3-state Potts model on the trellis lattice, with J₁, J₂, J₂′, J₄ and J₅

The infinite trellis lattice has sites (0,0), (0,1), repeated with periods (2,0) and (1,2), with metric R² = x² + 3y². Each site has one of 3 colours s, and H = Σ J δ(sᵢ, sⱼ), counting each pair once, with couplings labelled by symmetry class.

class | R² | example | pairs per site
1 | 3 | (0,0) to (0,1) | 1/2
2 | 4 | (1,−1) to (0,0) | 1
2′ | 4 | (0,0) to (2,0) | 1
4 | 12 | (3,−1) to (0,0) | 1
5 | 13 | (0,0) to (1,2) | 2

Bound the ground-state energy per site, E₀, for (J₁, J₂, J₂′, J₄, J₅) = (−6, −5, 6, 5, −1), (5, 1, 2, −3, 3), (4, 3, 2, 1, 1) and (8, 1, 3, −8, 1).

With spatial averages P = ⟨δ(sᵢ, sⱼ)⟩, the energy per site is E = (1/2)J₁P₁ + J₂P₂ + J₂′P₂′ + J₄P₄ + 2J₅P₅. An inequality that holds in every state of a small cluster can be averaged over all the cluster's symmetry images. That makes it a linear constraint on these moments in any configuration, periodic or not. Below, a, b, c, … are the values on a cluster's sites, in order, and brackets give the classes of their pairs. Each step adds a constraint that the last optimum violates, and minimizes E again. The steps were picked from a wider search, with the final certificate known.

For (−6, −5, 6, 5, −1), E = −3P₁ − 5P₂ + 6P₂′ + 5P₄ − 2P₅. Term by term, E ≥ −10 at the moments (P₁, P₂, P₂′, P₄, P₅) = (1, 1, 0, 0, 1).
On the equilateral triangle a (1,−1), b (0,0), c (2,0) [ab, ac in class 2; bc in 2′], weights −1, 1, 1 give ⟨Σ N²⟩ = 3 − 4P₂ + 2P₂′ ≥ 1, or L₁ = 1 − 2P₂ + P₂′ ≥ 0. Here N is the total weight of the sites of one colour, and 3 integers with a given sum have the least Σ N² when as equal as possible. It was −1 at the last optimum; now linear programming gives E ≥ −15/2 at (1, 1/2, 0, 0, 1).
On the triangle a (1,−2), b (0,0), c (2,0) [bc in 2′; ab, ac in 5], weights −1, 1, 1 give ⟨Σ N²⟩ = 3 + 2P₂′ − 4P₅ ≥ 1, or L₂ = 1 + P₂′ − 2P₅ ≥ 0. It was −1; now E ≥ −13/2 at (1, 1/2, 0, 0, 1/2).
The certificate is E + 13/2 = (5/2)L₁ + L₂ + 3(1 − P₁) + (5/2)P₂′ + 5P₄, in which no term is negative. From above, a search of periodic cells suggests colour 1 where 2x − y ≡ 0, 5 mod 6; colour 2 for 3, 4; otherwise colour 3 (6-site cell). Per cell 3 of 3, 3 of 6, 0 of 6, 0 of 6 and 6 of 12 pairs are alike, which matches the optimum, so E₀ = −13/2.
Relative to the ordering energy (a uniformly random configuration’s energy minus this one’s), 1/3 + 13/2 = 41/6, the gap went 51%, 15%, 0, and dropping one constraint reopens it to 37% (L₁) or 15% (L₂). For general couplings the multipliers are −J₂/2 on L₁, −J₅ on L₂, −J₁/2 on (1 − P₁), (J₂ + 2J₂′ + 2J₅)/2 on P₂′ and J₄ on P₄. Varying J₄ alone, the proof holds for J₄ ≥ 0.

For (5, 1, 2, −3, 3), E = (5/2)P₁ + P₂ + 2P₂′ − 3P₄ + 6P₅. With L₁ and L₂, E ≥ −3 at (0, 0, 0, 1, 0).
On a (0,0), b (0,1), c (−1,2), d (1,2) [ab in 1; bc, bd in 2; cd in 2′; ac, ad in 5], unit weights give ⟨Σ N²⟩ = 4 + 2P₁ + 4P₂ + 2P₂′ + 4P₅ ≥ 4+1+1, or L₃ = −1 + P₁ + 2P₂ + P₂′ + 2P₅ ≥ 0. It was −1; now E ≥ −5/2 at (0, 1/2, 0, 1, 0).
On (1,−1), (−2,0), (0,0) [ac in 2; bc in 2′; ab in 4], weights −1, 1, 1 give ⟨Σ N²⟩ = 3 − 2P₂ + 2P₂′ − 2P₄ ≥ 1, or L₄ = 1 − P₂ + P₂′ − P₄ ≥ 0. It was −1/2; now E ≥ −2 at (0, 1/3, 1/3, 1, 0).
On a (0,0), b (2,0), c (0,1), d (1,2), e (3,2), with [ab] for δ(a, b), add these lines, whose means follow the arrows:
  [ac] → P₁
  [cd] → P₂
  [ab] → P₂′
  −[ce] → −P₄
  [ad] + [bd] + [be] → 3P₅
Over 3⁵ states the least sum is 0, so L₅ = P₁ + P₂ + P₂′ − P₄ + 3P₅ ≥ 0. It was −1/3; now E ≥ −3/2 at (0, 1/2, 1/2, 1, 0).
On a (0,0), b (2,0), c (0,1), d (2,1), e (−1,2), f (1,2), add:
  2([ac] + [bd]) → 4P₁
  2[df] + [ce] + [cf] → 4P₂
  2[ab] − [ef] → P₂′
  −4[de] → −4P₄
  4[ae] + 2([af] + [bf]) → 8P₅
  2[bc] − 2[ad] → 0, in a further class 3, with R² = 7
Over 3⁶ states the least sum is −1, so L₆ = 1 + 4P₁ + 4P₂ + P₂′ − 4P₄ + 8P₅ ≥ 0. It was −1/2; now E ≥ −4/3 at (0, 1/2, 1/3, 5/6, 0).
On the sites of L₅, add:
  [ac] → P₁
  [ab] + [de] → 2P₂′
  −[ce] → −P₄
  [ad] + [bd] + [be] → 3P₅
Over 3⁵ states the least sum is 0, so L₇ = P₁ + 2P₂′ − P₄ + 3P₅ ≥ 0. It was −1/6; now E ≥ −14/11 at (0, 6/11, 5/11, 10/11, 0).
On a (−2,0), b (0,0), c (2,0), d (−2,1), e (0,1), f (2,1), g (−1,2), k (1,2), add:
  2([ad] + [be] + [cf]) → 6P₁
  2[gk] + [ab] + [bc] + [de] + [ef] → 6P₂′
  −4([dk] + [fg]) → −8P₄
  4([bg] + [bk]) + 2([ag] + [ck]) → 12P₅
  2([ae] + [ce]) − 2([bd] + [bf]) → 0, in class 3
  [ac] − [df] → 0, in a further class 6, with R² = 16
Over 3⁸ states the least sum is −4, so L₈ = 2 + 3P₁ + 3P₂′ − 4P₄ + 6P₅ ≥ 0. It was −3/11; now E ≥ −7/6 at (1/3, 1/3, 1/3, 1, 0).
The certificate is E + 7/6 = (1/9)L₄ + (5/18)L₆ + (2/9)L₇ + (7/18)L₈ + (7/9)P₅. Take colour 1 where x + 3y ≡ 0, 2 mod 6; colour 2 for 3, 5; otherwise colour 3 (12-site cell). Per cell 2 of 6, 4 of 12, 4 of 12, 12 of 12 and 0 of 24 pairs are alike, which matches the optimum, so E₀ = −7/6.
Relative to the ordering energy, 17/6 + 7/6 = 4, the gap went 46%, 33%, 21%, 8.3%, 4.2%, 2.7%, 0, and dropping one constraint reopens it to 4.2% (L₆) or 2.7% (L₈). Dropping just L₄ or L₇ costs nothing. The simpler choice of colour 1 where x ≡ 0 mod 3; colour 2 for 1; otherwise colour 3 (6-site cell) has moments (1, 0, 0, 1, 0), so the certificate's nonzero terms are L₆ = 1 and L₈ = 1, and it lies (5/18)·1 + (7/18)·1 = 2/3 above the lower bound.

For (4, 3, 2, 1, 1), E = 2P₁ + 3P₂ + 2P₂′ + P₄ + 2P₅. With L₁ to L₈, E ≥ 1 at (0, 0, 0, 0, 1/2).
On the rhombus a (−1,−1), b (1,−1), c (0,0), d (2,0) [ac, bc, bd in 2; ab, cd in 2′; ad in 4], unit weights give ⟨Σ N²⟩ = 4 + 6P₂ + 4P₂′ + 2P₄ ≥ 4+1+1, or L₉ = −1 + 3P₂ + 2P₂′ + P₄ ≥ 0. It was −1; now E ≥ 4/3 at (0, 1/3, 0, 0, 1/6).
The certificate is E − 4/3 = L₃ + (1/3)L₉ + P₁ + (1/3)P₂′ + (2/3)P₄. Take colour 1 where 8x + y ≡ 0, 3, 4, 7, 8, 17 mod 18; colour 2 for 5, 6, 9, 10, 13, 14; otherwise colour 3 (18-site cell). Per cell 0 of 9, 6 of 18, 0 of 18, 0 of 18 and 6 of 36 pairs are alike, which matches the optimum, so E₀ = 4/3.
Relative to the ordering energy, 10/3 − 4/3 = 2, the gap went 17%, 0, and dropping one constraint reopens it to 17% (L₃) or 17% (L₉). As P₂ = 1/3 + (1/3)L₉ − (2/3)P₂′ − (1/3)P₄, any configuration within ε of E₀ has 1/3 − 2ε ≤ P₂ ≤ 1/3 + ε.

For (8, 1, 3, −8, 1), E = 4P₁ + P₂ + 3P₂′ − 8P₄ + 2P₅. With L₁ to L₉, E ≥ −7 at (0, 0, 0, 1, 1/2).
The certificate is E + 7 = L₃ + L₄ + 3P₁ + P₂′ + 7(1 − P₄). Take colour 1 where 2x − y ≡ 0, 1 mod 6; colour 2 for 2, 3; otherwise colour 3 (6-site cell). Per cell 0 of 3, 0 of 6, 0 of 6, 6 of 6 and 6 of 12 pairs are alike, which matches the optimum, so E₀ = −7.
Relative to the ordering energy, 2/3 + 7 = 23/3, dropping one constraint reopens the gap to 3.3% (L₃) or 2.2% (L₄). For general couplings the multipliers are J₅ on L₃, 2J₅ − J₂ on L₄, (J₁ − 2J₅)/2 on P₁, J₂ + J₂′ − 3J₅ on P₂′ and J₂ − J₄ − 2J₅ on (1 − P₄). Varying J₂ alone, the proof holds for 0 ≤ J₂ ≤ 2.

The searches whose results were kept took 0.3 s.